Closed-walk bounds for the Γ-matrix Kitaev model on a bond-depleted diamond lattice, K = (3, 3, 1, 2)

Spins 3/2, each with five anticommuting Hermitian matrices Γ that square to 1, sit on an infinite diamond lattice with 1/8 of its bonds removed. Its 3D cell has eight sites (A1 to A4, B1, B2, C1, C2), and B2(0,−1,0) is B2 shifted by (0,−1,0) cells. Each cell's 14 bonds form four symmetry classes:
class 1, K₁ = 3: A1–C1, A2–C2, A3–C1, A4–C2 (making three-site paths)
class 2, K₂ = 3: A1–B1, A2–B2(0,−1,0), A3–B1(0,0,−1), A4–B2(0,−1,−1) (making three-site paths)
class 3, K₃ = 1: A1–A2, A1–A2(1,0,0), A3–A4, A3–A4(1,0,0) (making chains)
class 4, K₄ = 2: B1–B2, B1–B2(1,0,0) (making chains)
A site uses a different Γ for each of its bonds in H = Σ K ΓᵢΓⱼ. Bound the ground-state energy per site, e, without assuming a flux sector.

Bounds are rounded outwards (lower ones down, upper ones up). Gaps come from the printed bounds.

Kitaev's mapping turns H into free Majorana fermions with conserved bond signs uᵢⱼ = −uⱼᵢ = ±1. For the best signs, e = −⟨|ε|⟩/2, averaged over the eigenvalues ε of Mᵢⱼ = iKuᵢⱼ. Row sums show |ε| ≤ 10. The moments μₙ = ⟨εⁿ⟩ count closed walks, and odd loops cancel against their reverses. Let w₁, w₂, w₃, w₄, w₅, w₆ be the mean product of iu around these loops, from −1 (π flux) to 1:
w₁: A1–A2–B2(0,−1,0)–A4(0,0,1)–A3(0,0,1)–B1, two hexagons a cell
w₂: A1–A2–C2–A4–A3–C1, two hexagons a cell
w₃: A1–B1–B2(1,0,0)–B1(1,0,0)–A1(1,0,0)–A2(1,0,0), four hexagons a cell
w₄: A1–A2–B2(0,−1,0)–A4(0,0,1)–A3(−1,0,1)–B1(−1,0,0)–B2–B1, four octagons a cell
w₅: A1–A2–B2(0,−1,0)–A4(0,0,1)–A3(0,0,1)–A4(1,0,1)–B2(1,−1,0)–A2(1,0,0), two octagons a cell
w₆: A1–A2–C2–A4–A3–A4(1,0,0)–C2(1,0,0)–A2(1,0,0), two octagons a cell
With ΣK² = 20 at A1, 26 at B1 and 18 at C1,
  μ₂ = 21
  μ₄ = 729
  μ₆ = 29922 + 243w₁ + 243w₂ + 216w₃
  μ₈ = 1342905 + 30456w₁ + 25272w₂ + 31680w₃ + 2592w₄ + 324w₅ + 324w₆
  μ₁₀ = 63653886 + 2625615w₁ + 1899855w₂ + 3085920w₃ + 447120w₄ + 53460w₅ + 46980w₆ + 325440v
where −1 ≤ v ≤ 1 averages the 50 further loops a cell that 10 steps can trace.

Cauchy–Schwarz gives e ≥ −√μ₂/2 ≥ −2.2913. An even polynomial that touches t = |ε| from above at 3 and 7 uses more:
  53361 + 9223t² − 137t⁴ + t⁶ − 42000t = (t − 3)²(t − 7)²(121 + 20t + t²) ≥ 0.
Averaging gives 42000⟨|ε|⟩ ≤ 177093 + 243w₁ + 243w₂ + 216w₃, which is at most 177795, at w₁ = 1, w₂ = 1 and w₃ = 1. So e ≥ −11853/5600 > −2.1167.

For a trial sector, take u = 1 along each bond as listed, but −1 on A1–C1, A4–B2(0,−1,−1), A1–A2(1,0,0), A3–A4 and B1–B2, repeated in every cell. Then w₁ = 1, w₂ = 1, w₃ = 1, w₄ = 1, w₅ = 1 and w₆ = 1, and this sector has μ₄ = 729 and μ₆ = 30624. Hölder's inequality gives e ≤ −√(μ₂³/μ₄)/2 ≤ −1.7821, and polynomials under |ε| of degree 8, 12 and 32 give −1.9474, −2.0022 and −2.0501. An uncertified band sum is −2.0569.

Any even polynomial above |ε| on [0, 10] bounds e from below once every loop is given its worst flux. A linear program picks one of each degree, and Sturm's theorem checks it. The last two columns describe the uncertified optimum, and like the gap they use the loop relations.
degree | loop types | e ≥ | with loop relations | relative gap to −2.0501 | touches at t | w₁, w₂, w₃, w₄
2 | 0 | −2.2913 | −2.2913 | 12% | 4.6 | –
4 | 0 | −2.2117 | −2.2117 | 7.9% | 4.2, 10.0 | –
6 | 3 | −2.1148 | −2.1148 | 3.2% | 3.0, 6.7 | 1, 1, 1
8 | 6 | −2.1033 | −2.1023 | 2.5% | 2.7, 6.4, 10.0 | 1, 1, 1, 1
10 | 18 | −2.0811 | −2.0800 | 1.5% | 2.2, 5.3, 7.5 | 1, 1, 1, 1
12 | 45 | −2.0791 | −2.0765 | 1.3% | 2.1, 5.1, 7.3, 10.0 | 1, 1, 1, 1
14 | 185 | −2.0754 | −2.0690 | 0.92% | 1.8, 4.4, 6.3, 7.8 | 1, 1, 1, 1
Two loops of type 1 merge into one of type 5, whose sign is their product. That relation requires 2w₁ − w₅ ≤ 1. Without the relations, the optimum at degree 8 has w₁ = 1 and w₅ = −1, which makes the left side 3.

The best lower bound is the table's entry for degree 14 with loop relations, from a separate polynomial that isn't printed. So −2.0690 ≤ e ≤ −2.0501. The 0.0189 between the bounds is too wide for this energy argument to fix the sign of w₁, w₂ or w₃. Only w₁, w₂ and w₃ were tested in this way.